Anticommuting sets for the XY model on a square with a triangular roof

Each site has a spin ½ with Pauli matrices X, Y, Z, and a string is a product of these. Enclose the lowest eigenvalue E₀ of
  (a) H = X₁X₂ + X₁X₄ + X₁X₅ + X₂X₃ + X₂X₅ + 2X₃X₄ + 2Y₁Y₂ + 4Y₁Y₄ + Y₁Y₅ + 4Y₂Y₃ + Y₂Y₅ + 2Y₃Y₄
  (b) H = −X₁X₂ − 4X₁X₄ − 2X₁X₅ − 4X₂X₃ − 2X₂X₅ − 4X₃X₄ − Y₁Y₂ − Y₁Y₄ − 3Y₁Y₅ − Y₂Y₃ − 3Y₂Y₅ − 3Y₃Y₄

Bounds are rounded outwards (lower ones down, upper ones up). Percentages come from the rounded numbers as printed.

(a) Giving each term its own lowest eigenvalue, E₀ ≥ −21. These terms anticommute:
  X₁X₂ with Y₁Y₄, Y₁Y₅, Y₂Y₃, Y₂Y₅
  X₁X₄ with Y₁Y₂, Y₁Y₅, Y₃Y₄
  X₁X₅ with Y₁Y₂, Y₁Y₄, Y₂Y₅
  X₂X₃ with Y₁Y₂, Y₂Y₅, Y₃Y₄
  X₂X₅ with Y₁Y₂, Y₁Y₅, Y₂Y₃
  X₃X₄ with Y₁Y₄, Y₂Y₃
A sum Σ aP of mutually anticommuting strings squares to Σ a², so it is at least −√(Σ a²). Splitting the terms into such groups,
  X₁X₂ + 4Y₂Y₃ ≥ −√(1 + 16) = −√17
  2Y₁Y₂ + X₂X₃ ≥ −√(4 + 1) = −√5
  X₁X₄ + 2Y₃Y₄ ≥ −√(1 + 4) = −√5
  2X₃X₄ + 4Y₁Y₄ ≥ −√(4 + 16) = −2√5
  X₁X₅ + Y₂Y₅ ≥ −√(1 + 1) = −√2
  X₂X₅ + Y₁Y₅ ≥ −√(1 + 1) = −√2
and E₀ ≥ −2√2 − 4√5 − √17 ≥ −15.8959.

Putting a = ⟨P⟩ gives Σ⟨P⟩² ≤ 1 on any such set. These inequalities can be added with weights, even where the sets overlap. The weighted sets
  2 × {X₂X₃, Y₁Y₂}
  2 × {X₁X₂, Y₂Y₃}
  1 × {X₃X₄, Y₂Y₃}
  3 × {X₃X₄, Y₁Y₄}
  2 × {X₁X₄, Y₃Y₄}
  1 × {X₁X₅, Y₁Y₄}
  1 × {X₂X₅, Y₂Y₃}
  1 × {X₂X₅, Y₁Y₅}
  1 × {X₁X₅, Y₂Y₅}
add up to 2⟨X₁X₂⟩² + 2⟨X₁X₄⟩² + 2⟨X₁X₅⟩² + 2⟨X₂X₃⟩² + 2⟨X₂X₅⟩² + 4⟨X₃X₄⟩² + 2⟨Y₁Y₂⟩² + 4⟨Y₁Y₄⟩² + ⟨Y₁Y₅⟩² + 4⟨Y₂Y₃⟩² + ⟨Y₂Y₅⟩² + 2⟨Y₃Y₄⟩² ≤ 14. By Cauchy–Schwarz, with each squared coupling divided by its coefficient in that sum,
  ⟨H⟩² ≤ 14·(1/2 + 1/2 + 1/2 + 1/2 + 1/2 + 4/4 + 4/2 + 16/4 + 1 + 16/4 + 1 + 4/2) = 245,
so E₀ ≥ −7√5 ≥ −15.6525.

For an upper bound, start from the uniform mixture with Y₁Y₂ = Y₂Y₃ = Y₁Y₄ = Y₁Y₅ = −1. With c = cos θ and s = sin θ, U = exp(iθG/2) has U†PU = cP + i·sPG if P anticommutes with G. Apply U in turn for
  G = Y₁X₃Z₄, c₁ = 24/25, s₁ = 7/25
  G = Y₁Z₂X₃, c₂ = 24/25, s₂ = 7/25
Only products of the fixed strings have nonzero means in the starting state, so ⟨X₁X₂⟩ = ⟨X₁X₄⟩ = ⟨X₁X₅⟩ = ⟨X₂X₅⟩ = 0, ⟨X₂X₃⟩ = −s₂ = −7/25, ⟨X₃X₄⟩ = −s₁ = −7/25, ⟨Y₁Y₂⟩ = ⟨Y₃Y₄⟩ = −c₂ = −24/25, ⟨Y₁Y₄⟩ = ⟨Y₂Y₃⟩ = −c₁ = −24/25, ⟨Y₁Y₅⟩ = −1, ⟨Y₂Y₅⟩ = c₂ = 24/25. This gives ⟨H⟩ = −7/25 + 2·(−7/25) + 2·(−24/25) + 4·(−24/25) − 1 + 4·(−24/25) + 24/25 + 2·(−24/25) = −62/5 = −12.4.

Hence −15.6525 ≤ E₀ ≤ −12.4, a gap of 26% of the trial energy's depth below the spectrum's mean (at 0). Numerically (uncertified) E₀ ≈ −13.1298, so the lower bound has 78% of the slack.

(b) Term by term, E₀ ≥ −29. Grouping the terms,
  −X₁X₂ − Y₂Y₃ ≥ −√(1 + 1) = −√2
  −Y₁Y₂ − 2X₁X₅ ≥ −√(1 + 4) = −√5
  −4X₂X₃ − 3Y₂Y₅ ≥ −√(16 + 9) = −5
  −4X₁X₄ − 3Y₃Y₄ ≥ −√(16 + 9) = −5
  −4X₃X₄ − Y₁Y₄ ≥ −√(16 + 1) = −√17
  −2X₂X₅ − 3Y₁Y₅ ≥ −√(4 + 9) = −√13
and E₀ ≥ −10 − √2 − √5 − √13 − √17 ≥ −21.3790.

The weighted sets
  1 × {X₂X₃, Y₁Y₂}
  2 × {X₃X₄, Y₂Y₃}
  2 × {X₃X₄, Y₁Y₄}
  2 × {X₂X₃, Y₃Y₄}
  2 × {X₁X₄, Y₃Y₄}
  2 × {X₁X₄, Y₁Y₅}
  2 × {X₂X₅, Y₁Y₅}
  1 × {X₁X₂, Y₂Y₅}
  1 × {X₂X₃, Y₂Y₅}
  2 × {X₁X₅, Y₂Y₅}
add up to ⟨X₁X₂⟩² + 4⟨X₁X₄⟩² + 2⟨X₁X₅⟩² + 4⟨X₂X₃⟩² + 2⟨X₂X₅⟩² + 4⟨X₃X₄⟩² + ⟨Y₁Y₂⟩² + 2⟨Y₁Y₄⟩² + 4⟨Y₁Y₅⟩² + 2⟨Y₂Y₃⟩² + 4⟨Y₂Y₅⟩² + 4⟨Y₃Y₄⟩² ≤ 17. By Cauchy–Schwarz,
  ⟨H⟩² ≤ 17·(1 + 16/4 + 4/2 + 16/4 + 4/2 + 16/4 + 1 + 1/2 + 9/4 + 1/2 + 9/4 + 9/4) = 1751/4,
so E₀ ≥ −√1751/2 ≥ −20.9225.

For an upper bound, start from the uniform mixture with X₂X₃ = X₁X₄ = X₃X₄ = X₂X₅ = 1. Apply U in turn for
  G = Z₁X₄Y₅, c₁ = 12/13, s₁ = −5/13
  G = Z₂X₃Y₅, c₂ = 12/13, s₂ = −5/13
  G = X₂Z₃Y₄, c₃ = 24/25, s₃ = −7/25
Then ⟨X₁X₂⟩ = c₁c₂ = 144/169, ⟨X₁X₄⟩ = c₁c₃ = 288/325, ⟨X₁X₅⟩ = c₂ = 12/13, ⟨X₂X₃⟩ = c₂c₃ = 288/325, ⟨X₂X₅⟩ = c₁ = 12/13, ⟨X₃X₄⟩ = 1, ⟨Y₁Y₂⟩ = s₁s₂c₃ = 24/169, ⟨Y₁Y₄⟩ = ⟨Y₂Y₃⟩ = 0, ⟨Y₁Y₅⟩ = −s₁ = 5/13, ⟨Y₂Y₅⟩ = −s₂c₃ = 24/65, ⟨Y₃Y₄⟩ = −c₂s₃ = 84/325. This gives ⟨H⟩ = −144/169 − 4·(288/325) − 2·(12/13) − 4·(288/325) − 2·(12/13) − 4 − 24/169 − 3·(5/13) − 3·(24/65) − 3·(84/325) ≤ −18.8125.

Hence −20.9225 ≤ E₀ ≤ −18.8125, a gap of 11% of the trial energy's depth below the spectrum's mean (at 0). Numerically E₀ ≈ −19.4098, so the lower bound has 72% of the slack.